Casimir bounds for Cr₁₄ as a tetrakis hexahedron

All 14 sites are Cr³⁺ (s = 3/2). H = Σ J Sᵢ·Sⱼ over 36 bonds (model values, cm⁻¹):
J = 20 on the path 1–2–…–14, 1–4, 1–6, 1–7, 2–4, 2–7, 2–12, 2–13, 3–10, 3–12, 4–6, 4–10, 5–9, 5–10, 6–8, 6–9, 7–13, 7–14, 8–14, 9–11, 9–14, 10–12, 11–14, 12–14
Bound E₀, the lowest of its 2.7×10⁸ energies, by splitting H into solvable pieces.

Bounds are rounded outwards (lower ones down, upper ones up). Gaps, the slack and its shares come from the printed numbers.

If H is a sum of pieces, E₀ is at least the sum of their lowest eigenvalues. S(A) sums the spins on the sites A, so S(A)² = Σ s(s+1) + 2Σ Sᵢ·Sⱼ. Two such spins of sizes a and b, coupled to c (written a ⊗ b → c), have S(A)·S(B) = [c(c+1) − a(a+1) − b(b+1)]/2. Images are under the 48 symmetries generated by (3 13)(4 7)(5 8)(10 14), (2 4 6 7)(3 5 8 13)(9 14 12 10) and (1 3)(6 10)(7 12)(8 11).

Minimizing each bond, E₀ ≥ −36×20×(3/2)×(3/2 + 1) = −2700. That would need S₂·S(1,3,4,7,12,13) = −6×3.75 = −22.5, below its minimum −15.

A star is a site with some of its neighbours. A linear program shares the couplings among stars:
  10 S₂·S(1,3,4,7,12,13) ≥ −10×(3/2)×(9 + 1) = −150 [8 images]
  10 S₁·S(2,4,6,7) ≥ −10×(3/2)×(6 + 1) = −105 [6 images]
Pairs in several pieces get their full J: 2×10 = 20 on 1–2, 2–4 (and pairs equivalent by symmetry). So E₀ ≥ −8×150 − 6×105 = −1830. No weights do better: ⟨Sᵢ·Sⱼ⟩ = −2.625 on 1–2; −2.375 on 2–4 (and images) obeys all such inequalities at this energy. But it makes S(1,2,4)² = 11.25 + 2×(−2×2.625 − 2.375) = −4, below its minimum 0.75.

Adding triangles:
  5 S(1,2,4)² ≥ 5×(1/2)×(3/2) = 3.75 [24 images]
Pairs in several pieces get their full J: 2×10 = 20 on 1–2, 2–4 (and pairs equivalent by symmetry). Subtract the squares' s(s+1) terms, 360×3.75 = 1350. So E₀ ≥ 24×3.75 − 1350 = −1260. Bicliques such as S(2,6)·S(1,4,7) gain nothing.

S(A)², S(B)² and S(A)·S(B) commute, so mixed pieces are solvable too, bonded or not:
  8.05 S₂·S(1,3,4,7,12,13) + 1.2 S(1,3,4,7,12,13)² is least at 3/2 ⊗ 5 → 7/2: 8.05×(−9) + 1.2×30 = −36.45 [8 images]
  −0.2 S(1,11)·S(2,3,12,13) + 0.15 S(2,3,12,13)² is least at 3 ⊗ 2 → 5: −0.2×6 + 0.15×6 = −0.3 [12 images]
  1.8 S₁·S(2,4,6,7) + 0.35 S(2,4,6,7)² is least at 3/2 ⊗ 3 → 3/2: 1.8×(−6) + 0.35×12 = −6.6 [6 images]
  −2.2 S₂·S(4,5,6,10) + 0.825 S(4,5,6,10)² is least at 3/2 ⊗ 2 → 7/2: −2.2×3 + 0.825×6 = −1.65 [24 images]
  −4.3 S₁·S₃ ≥ −4.3×(3/2)×(3/2) = −9.675 [12 images]
Pairs in several pieces get their full J: 8.05 + 2×2.4 + 1.8 + 3×1.65 + 2×0.3 − 0.2 = 20 on 1–2; 2×2.4 + 0.3 − 4×0.2 − 4.3 = 0 on 1–3; 2.4 − 0.2 − 2.2 = 0 on 1–9; 2×8.05 + 4×1.65 + 2×0.7 + 0.3 − 2×2.2 = 20 on 2–4; 2×2.4 + 2×1.65 + 0.7 − 4×2.2 = 0 on 2–6 (and pairs equivalent by symmetry). Subtract the squares' s(s+1) terms, 152.4×3.75 = 571.5. So E₀ ≥ −8×36.45 − 12×0.3 − 6×6.6 − 24×1.65 − 12×9.675 − 571.5 = −1062.

Any state's mean energy bounds E₀ from above. A collinear state with 4, 7, 9, 12 down frustrates 1–2, 1–6, 2–3, 2–13, 3–10, 5–6, 5–10, 6–8, 8–14, 10–11, 11–14, 13–14 and gives −24×45 + 12×45 = −540. In a coupled state Sᵢ acts as gᵢS(A) (projection theorem), with g = 1 at first. Joining A to B adds the energy K times the product S(A)·S(B), where K = Σ J gᵢgⱼ over the bonds between them:
  Align S(1,3,5,8,11,13) to 9: g = 1/6.
  Align S(2,6,10,14) to 6: g = 1/4.
  Align S(4,7,9,12) to 6: g = 1/4.
  S(2,6,10,14) with S(4,7,9,12), 6 ⊗ 6 → 6: product (42 − 42 − 42)/2 = −21, K = 12×20×(1/4)×(1/4) = 15, energy −315; g scales by 1/2 and 1/2.
  S(1,3,5,8,11,13) with S(2,4,6,7,9,10,12,14), 9 ⊗ 6 → 3: product (12 − 90 − 42)/2 = −60, K = 24×20×(1/8)×(1/6) = 10, energy −600.
So E₀ ≤ −315 − 600 = −915, with S = 3.

method | certified E₀ | relative gap to −963.56
36 bonds | ≥ −2700.00 | 180%
+ 522 stars | ≥ −1830.00 | 90%
+ 24 triangles | ≥ −1260.00 | 31%
+ 54 bicliques | ≥ −1260.00 | 31%
62 pieces as above | ≥ −1062.00 | 10%
best mixed pieces found on pairs, ≤ 6 connected sites, stars or bicliques (<0.1 s) | ≥ −1061.42 | 10%
SDP, ⟨O†O⟩ ≥ 0 for O linear in the spins (7 moments, <0.1 s) | ≥ −1350.01 | 40%
SDP, O quadratic (145 moments, 0.2 s) | ≥ −986.79 | 2.4%
collinear | ≤ −540.00 | 44%
coupled | ≤ −915.00 | 5.0%
matrix-product state (80 multiplets kept, S = 2, 7 s) | ≤ −963.56 | 0

Uncertified ⟨Sᵢ·Sⱼ⟩, averaged over images, in the matrix-product state (coupled state in brackets): −1.55 (−1.25) on 1–2, −0.92 (−1.31) on 2–4. The last split's slack, −963.56 + 1062 = 98.44, divides among its pieces by how far their means in that state (from unrounded correlations) exceed their minima:
piece | mean | minimum | share with images
−2.2 S₂·S(4,5,6,10) + 0.825 S(4,5,6,10)² | 0.54 | −1.65 | 53%
8.05 S₂·S(1,3,4,7,12,13) + 1.2 S(1,3,4,7,12,13)² | −33.4 | −36.45 | 25%
−4.3 S₁·S₃ | −8.85 | −9.675 | 10%
1.8 S₁·S(2,4,6,7) + 0.35 S(2,4,6,7)² | −5.61 | −6.6 | 6%
−0.2 S(1,11)·S(2,3,12,13) + 0.15 S(2,3,12,13)² | 0.15 | −0.3 | 5%
Rounding makes the shares total 99%.